A trapped particle with a non-parabolic dispersion

(a) A particle on the line has the energy K + x², with ħ = 1 and K = p⁸ + p⁴/2 − 4p², where p is its momentum. Enclose its lowest level, written E₀.
(b) As in (a), with K = p⁸ + p⁴ − 4p².
(c) As in (a), with K = p⁸ + 2p⁴ − 4p².

Bounds are rounded outwards (lower ones down, upper ones up). Gaps and percentages come from the rounded numbers as printed.

(a) In momentum space the trap acts as the kinetic energy and K as the potential. Renaming p as x gives H = −d²/dx² + V. Here V = x⁸ + x⁴/2 − 4x². The ground state has no node, so work among even states. By symmetry all formulas are written for x > 0.

For real W(x), integrating ‖ψ′ + Wψ‖² by parts gives H = A†A + U, with A = d/dx + W and U = V + W′ − W² (W(0) = 0 leaves no boundary term). As A†A ≥ 0, E₀ ≥ inf U, and a number lies under U if the difference can be written with no negative term.

With W = ax³, U = x⁸ − a²x⁶ + x⁴/2 + (3a − 4)x², and inf U is largest near a = 1.31. For W = 4x³/3,
  W′ = 4x² and W² = 16x⁶/9
  U = x⁸ − 16x⁶/9 + x⁴/2
  U + 3/10 = x⁸ − 16x⁶/9 + x⁴/2 + 3/10 = (x⁴ − 8x²/9 − 1/4)² + (17/81)(x² − 18/17)² + 3/1360 ≥ 0
so E₀ ≥ −3/10 = −0.3.

Upper bound. The mean energy of any trial state is at least E₀. The state ψ = e^(−ax²/2) has ⟨xⁿ⁺²⟩/⟨xⁿ⟩ = (n + 1)/(2a), and kinetic energy a/2. So ⟨H⟩ = a/2 + 105/(16a⁴) + 3/(8a²) − 2/a, which has a minimum near a = 1.95, and a = 2 gives E₀ ≤ 1 + 105/256 + 3/32 − 1 = 129/256 < 0.51.

A more flexible state does better. Take ψ = (1 + 2x²)φ with φ = e^(−3x²/2), so that ψ′/φ = x − 6x³. Averaging over the normalized φ², ⟨xⁿ⁺²⟩/⟨xⁿ⟩ = (n + 1)/6, so ⟨x²⟩ = 1/6, ⟨x⁴⟩ = 1/12, ⟨x⁶⟩ = 5/72, ⟨x⁸⟩ = 35/432, ⟨x¹⁰⟩ = 35/288 and ⟨x¹²⟩ = 385/1728. Then
  norm = ⟨4x⁴ + 4x² + 1⟩ = 1/3 + 2/3 + 1 = 2
  kinetic = ⟨36x⁶ − 12x⁴ + x²⟩ = 5/2 − 1 + 1/6 = 5/3
  potential = ⟨4x¹² + 4x¹⁰ + 3x⁸ − 14x⁶ − 31x⁴/2 − 4x²⟩ = 385/432 + 35/72 + 35/144 − 35/36 − 31/24 − 2/3 = −283/216
and E₀ ≤ (5/3 − 283/216)/2 = 77/432 < 0.18.

So −0.30 ≤ E₀ ≤ 0.18, a gap of 19% of the zero-point energy (2.58). Numerically (uncertified) E₀ ≈ 0.035. On the same scale the lower bound misses it by 13%, and the upper bounds 0.51 and 0.18 by 18% and 5.6%.

(b) Here V = x⁸ + x⁴ − 4x².

With W = ax³, U = x⁸ − a²x⁶ + x⁴ + (3a − 4)x², and inf U is largest near a = 1.33. For W = 4x³/3,
  W′ = 4x² and W² = 16x⁶/9
  U = x⁸ − 16x⁶/9 + x⁴
  U = x⁴(x² − 1)² + 2x⁶/9 ≥ 0
so E₀ ≥ 0.

With W = bx³ + ax, U = x⁸ − b²x⁶ + (1 − 2ab)x⁴ + (−a² + 3b − 4)x² + a, and inf U is largest near a = 0.0828 and b = 1.38. For W = 4x³/3 + x/12,
  W′ = 4x² + 1/12 and W² = 16x⁶/9 + 2x⁴/9 + x²/144
  U = x⁸ − 16x⁶/9 + 7x⁴/9 − x²/144 + 1/12
  U − 3/50 = x⁸ − 16x⁶/9 + 7x⁴/9 − x²/144 + 7/300 = (x⁴ − 8x²/9 − 1/30)² + (22/405)(x² − 39/64)² + 21/10240 ≥ 0
so E₀ ≥ 3/50 = 0.06.

Upper bound. The state ψ = e^(−ax²/2) has ⟨xⁿ⁺²⟩/⟨xⁿ⟩ = (n + 1)/(2a), and kinetic energy a/2. So ⟨H⟩ = a/2 + 105/(16a⁴) + 3/(4a²) − 2/a, which has a minimum near a = 2.00, and a = 2 gives E₀ ≤ 1 + 105/256 + 3/16 − 1 = 153/256 < 0.598.

A more flexible state does better. Take ψ = (1 + 3x²/2)φ with φ = e^(−3x²/2), so that ψ′/φ = −9x³/2. Averaging over the normalized φ², ⟨xⁿ⁺²⟩/⟨xⁿ⟩ = (n + 1)/6, so ⟨x²⟩ = 1/6, ⟨x⁴⟩ = 1/12, ⟨x⁶⟩ = 5/72, ⟨x⁸⟩ = 35/432, ⟨x¹⁰⟩ = 35/288 and ⟨x¹²⟩ = 385/1728. Then
  norm = ⟨9x⁴/4 + 3x² + 1⟩ = 3/16 + 1/2 + 1 = 27/16
  kinetic = ⟨81x⁶/4⟩ = 45/32
  potential = ⟨9x¹²/4 + 3x¹⁰ + 13x⁸/4 − 6x⁶ − 11x⁴ − 4x²⟩ = 385/768 + 35/96 + 455/1728 − 5/12 − 11/12 − 2/3 = −6019/6912
and E₀ ≤ (45/32 − 6019/6912)/(27/16) = 3701/11664 < 0.318.

So 0.060 ≤ E₀ ≤ 0.318, a gap of 11% of the zero-point energy (2.35). Numerically (uncertified) E₀ ≈ 0.1923. On the same scale the lower bounds 0.000 and 0.060 miss it by 8.2% and 5.6%, and the upper bounds 0.598 and 0.318 by 17% and 5.3%.

(c) Here V = x⁸ + 2x⁴ − 4x².

With W = ax³, U = x⁸ − a²x⁶ + 2x⁴ + (3a − 4)x², and inf U is largest near a = 1.33. For W = 4x³/3,
  W′ = 4x² and W² = 16x⁶/9
  U = x⁸ − 16x⁶/9 + 2x⁴
  U = x⁴(x² − 8/9)² + 98x⁴/81 ≥ 0
so E₀ ≥ 0.

Upper bound. The state ψ = e^(−ax²/2) has ⟨xⁿ⁺²⟩/⟨xⁿ⟩ = (n + 1)/(2a), and kinetic energy a/2. So ⟨H⟩ = a/2 + 105/(16a⁴) + 3/(2a²) − 2/a, which has a minimum near a = 2.11, and a = 2 gives E₀ ≤ 1 + 105/256 + 3/8 − 1 = 201/256 < 0.79.

A more flexible state does better. Take ψ = (1 + 7x²/4)φ with φ = e^(−7x²/4), so that ψ′/φ = −49x³/8. Averaging over the normalized φ², ⟨xⁿ⁺²⟩/⟨xⁿ⟩ = (n + 1)/7, so ⟨x²⟩ = 1/7, ⟨x⁴⟩ = 3/49, ⟨x⁶⟩ = 15/343, ⟨x⁸⟩ = 15/343, ⟨x¹⁰⟩ = 135/2401 and ⟨x¹²⟩ = 1485/16807. Then
  norm = ⟨49x⁴/16 + 7x²/2 + 1⟩ = 3/16 + 1/2 + 1 = 27/16
  kinetic = ⟨2401x⁶/64⟩ = 105/64
  potential = ⟨49x¹²/16 + 7x¹⁰/2 + 57x⁸/8 − 21x⁶/4 − 12x⁴ − 4x²⟩ = 1485/5488 + 135/686 + 855/2744 − 45/196 − 36/49 − 4/7 = −4153/5488
and E₀ ≤ (105/64 − 4153/5488)/(27/16) = 19403/37044 < 0.53.

So 0.00 ≤ E₀ ≤ 0.53, a gap of 26% of the zero-point energy (2.04). Numerically (uncertified) E₀ ≈ 0.460. On the same scale the lower bound misses it by 23%, and the upper bounds 0.79 and 0.53 by 16% and 3.4%.